Contact forces on a line: energy bounds for AAAABBB with masses 1 : 1

Particles on a continuous line, at zero total momentum, have H = Σpᵢ²/2mᵢ − Σgᵢⱼ δ(xᵢ − xⱼ), with ħ = 1, masses m_A = 1 and m_B = 1, and couplings g_AA = 1, g_AB = 2 and g_BB = 1. Like particles are bosons. Bound the bottom E of the spectrum of AAAABBB, and test its stability.

Bounds given as decimals are rounded outwards (lower ones down, upper ones up), and decimal values of ε down. Percentages come from the printed numbers.

Pairs. If the kinetic energy is shared out as Σaᵢⱼpᵢⱼ², with pᵢⱼ conjugate to xᵢ − xⱼ, each attractive pair contributes at least −g²/4a. With μ the reduced mass, the naive a = 1/(12μ) drops the pairs' overall motion, and Hall and Post's a = (mᵢ + mⱼ)/(2μΣm) does not. Their optimized version also mixes spectators' momenta into each pᵢⱼ (particles are numbered alphabetically). Percentages are gaps to the best upper bound, relative to its size.
The attractive pairs AA, AB and BB get a = (1/6, 1/6, 1/6) and E ≥ 6 × (−3/2) + 12 × (−6) + 3 × (−3/2) = −171/2 (144%), or a = (2/7, 2/7, 2/7) and E ≥ 6 × (−7/8) + 12 × (−7/2) + 3 × (−7/8) = −399/8 (42%). With p₁₂ = (p₁ − p₂)/2, p₁₅ = (p₁ − p₅)/2 − (1/24)(p₂ + p₃ + p₄) and p₅₆ = (p₅ − p₆)/2, the shares can be a = (0.1845, 0.3584, 0.1888), rounded down, and E ≥ −45.59 (30%).

Orderings. Cut space into the orderings of the particles, and split each contact's g into shares y and y′ for the two orderings that meet there. In one ordering, give the particles numbers u that step up by y from left to right. Completing the squares |∂ᵢΨ + 2mᵢuᵢΨ|², with Σmu shifted to 0, absorbs those shares and leaves the energy ε = −2[Σmu² − (Σmu)²/Σm], so E ≥ min ε. One choice is y = g/2. Another is Barta's, 2mᵢuᵢ = −∂ᵢ ln ψ for ψ = exp(−Σκᵢⱼ|xᵢ − xⱼ|) with κ = μg, and then ε is ψ's local energy. Mirror images are counted together.
Here κ = 1/2 (AA), 1 (AB) and 1/2 (BB).
ordering | ε for y = g/2 | 2mu from ψ | its ε
AAAABBB | −146/7 | −9/2, −7/2, −5/2, −3/2, 3, 4, 5 | −91/2
AAABABB | −257/7 | −9/2, −7/2, −5/2, 1, 1/2, 4, 5 | −81/2
AAABBAB | −32 | −9/2, −7/2, −5/2, 1, 2, 5/2, 5 | −75/2
AAABBBA | −173/7 | −9/2, −7/2, −5/2, 1, 2, 3, 9/2 | −73/2
AABAABB | −244/7 | −9/2, −7/2, −1, −1/2, 1/2, 4, 5 | −75/2
AABABAB | −353/7 | −9/2, −7/2, −1, −1/2, 2, 5/2, 5 | −69/2
AABABBA | −290/7 | −9/2, −7/2, −1, −1/2, 2, 3, 9/2 | −67/2
AABBAAB | −222/7 | −9/2, −7/2, −1, 0, 3/2, 5/2, 5 | −67/2
AABBABA | −279/7 | −9/2, −7/2, −1, 0, 3/2, 3, 9/2 | −65/2
AABBBAA | −26 | −9/2, −7/2, −1, 0, 1, 7/2, 9/2 | −67/2
ABAAABB | −213/7 | −9/2, −3, −3/2, −1/2, 1/2, 4, 5 | −73/2
ABAABAB | −314/7 | −9/2, −3, −3/2, −1/2, 2, 5/2, 5 | −67/2
ABAABBA | −255/7 | −9/2, −3, −3/2, −1/2, 2, 3, 9/2 | −65/2
ABABAAB | −327/7 | −9/2, −3, −3/2, 0, 3/2, 5/2, 5 | −65/2
ABABABA | −56 | −9/2, −3, −3/2, 0, 3/2, 3, 9/2 | −63/2
ABBAAAB | −202/7 | −9/2, −3, −2, 1/2, 3/2, 5/2, 5 | −67/2
BAAAABB | −164/7 | −5, −5/2, −3/2, −1/2, 1/2, 4, 5 | −75/2
BAAABAB | −257/7 | −5, −5/2, −3/2, −1/2, 2, 5/2, 5 | −69/2
BAABAAB | −38 | −5, −5/2, −3/2, 0, 3/2, 5/2, 5 | −67/2
Halving is limited by ABABABA, where u = (0, 1, 2, 3, 4, 5, 6) and E ≥ −2[91 − 21²/7] = −56 (60%). Barta's choice is limited by AAAABBB, and gives E ≥ −91/2 (30%).

Best shares. Maximizing min ε, with y + y′ ≥ g at each contact, is a convex problem, whose solution is rounded here. The last column compares its multipliers with the orderings' probabilities in the best one-term trial state, each rounded so that they add up to 1.
ordering | y | ε | probability
AAAABBB | 0.5, 0.5, 0.5, 1.785, 0.5, 0.5 | −35.09 | 0.046 / 0.040
AAABABB | 0.5, 0.5, 1.385, 0.215, 1.361, 0.5 | −35.09 | 0.052 / 0.047
AAABBAB | 0.5, 0.5, 1.472, 0.5, 0.639, 0.982 | −35.10 | 0.055 / 0.054
AAABBBA | 0.5, 0.5, 1.56, 0.5, 0.5, 1.018 | −35.09 | 0.056 / 0.057
AABAABB | 0.5, 1.022, 0.615, 0.5, 1.439, 0.5 | −35.10 | 0.055 / 0.051
AABABAB | 0.5, 1.086, 0.528, 1.013, 0.561, 1.036 | −35.09 | 0.059 / 0.058
AABABBA | 0.5, 1.157, 0.44, 1.126, 0.5, 0.964 | −35.11 | 0.061 / 0.062
AABBAAB | 0.5, 1.163, 0.5, 0.987, 0.5, 1.11 | −35.09 | 0.060 / 0.060
AABBABA | 0.5, 1.234, 0.5, 0.874, 0.701, 0.89 | −35.08 | 0.062 / 0.064
AABBBAA | 0.5, 1.299, 0.5, 0.5, 1.299, 0.5 | −35.09 | 0.030 / 0.031
ABAAABB | 0.684, 0.978, 0.5, 0.5, 1.504, 0.5 | −35.08 | 0.055 / 0.054
ABAABAB | 0.731, 0.914, 0.5, 1.1, 0.496, 1.085 | −35.10 | 0.060 / 0.061
ABAABBA | 0.788, 0.843, 0.5, 1.212, 0.5, 0.915 | −35.09 | 0.062 / 0.065
ABABAAB | 0.785, 0.837, 0.699, 0.9, 0.5, 1.158 | −35.08 | 0.061 / 0.063
ABABABA | 0.842, 0.766, 0.788, 0.788, 0.766, 0.842 | −35.11 | 0.032 / 0.034
ABBAAAB | 0.858, 0.5, 1.301, 0.5, 0.5, 1.212 | −35.10 | 0.059 / 0.061
BAAAABB | 1.316, 0.5, 0.5, 0.5, 1.575, 0.5 | −35.10 | 0.050 / 0.050
BAAABAB | 1.269, 0.5, 0.5, 1.187, 0.425, 1.142 | −35.08 | 0.056 / 0.058
BAABAAB | 1.215, 0.5, 0.813, 0.813, 0.5, 1.215 | −35.11 | 0.029 / 0.030
So E ≥ −35.11, and with six decimals in y, E ≥ −35.088 (0.17%, 0.2 s).

Upper bounds. The state exp(−Σ c × gap between neighbours) is continuous if each rate c depends only on the two groups that the gap separates, and an ordering then has weight Π1/c, as does its mirror image.
Barta's ψ has c = 9/2 (A|AAABBB), 5 (B|AAAABB), 8 (AA|AABBB), 15/2 (AB|AAABB), 9 (BB|AAAAB), 21/2 (AAA|ABBB), 9 (AAB|AABB), 19/2 (ABB|AAAB) and 12 (BBB|AAAA), and the weighted mean of its ε gives E ≤ −34.93. Rates (4.6, 4.9, 8, 7.6, 8.7, 10, 9.2, 9.5, 11) give −34.998, and a sum of six such terms gives −35.030 (13 s).

Result. The same method bounds the fragments, whose energies are the break-up thresholds. For the whole cluster, −35.088 ≤ E ≤ −35.030. The thresholds obey E(AAABBB) ≥ −22.745, E(AAAABB) ≥ −21.051, E(AAABB) + E(AB) ≥ −14.068 and E(AABBB) + E(AA) ≥ −13.318, and the rest are no lower than the last, so AAAABBB is stable by at least 12.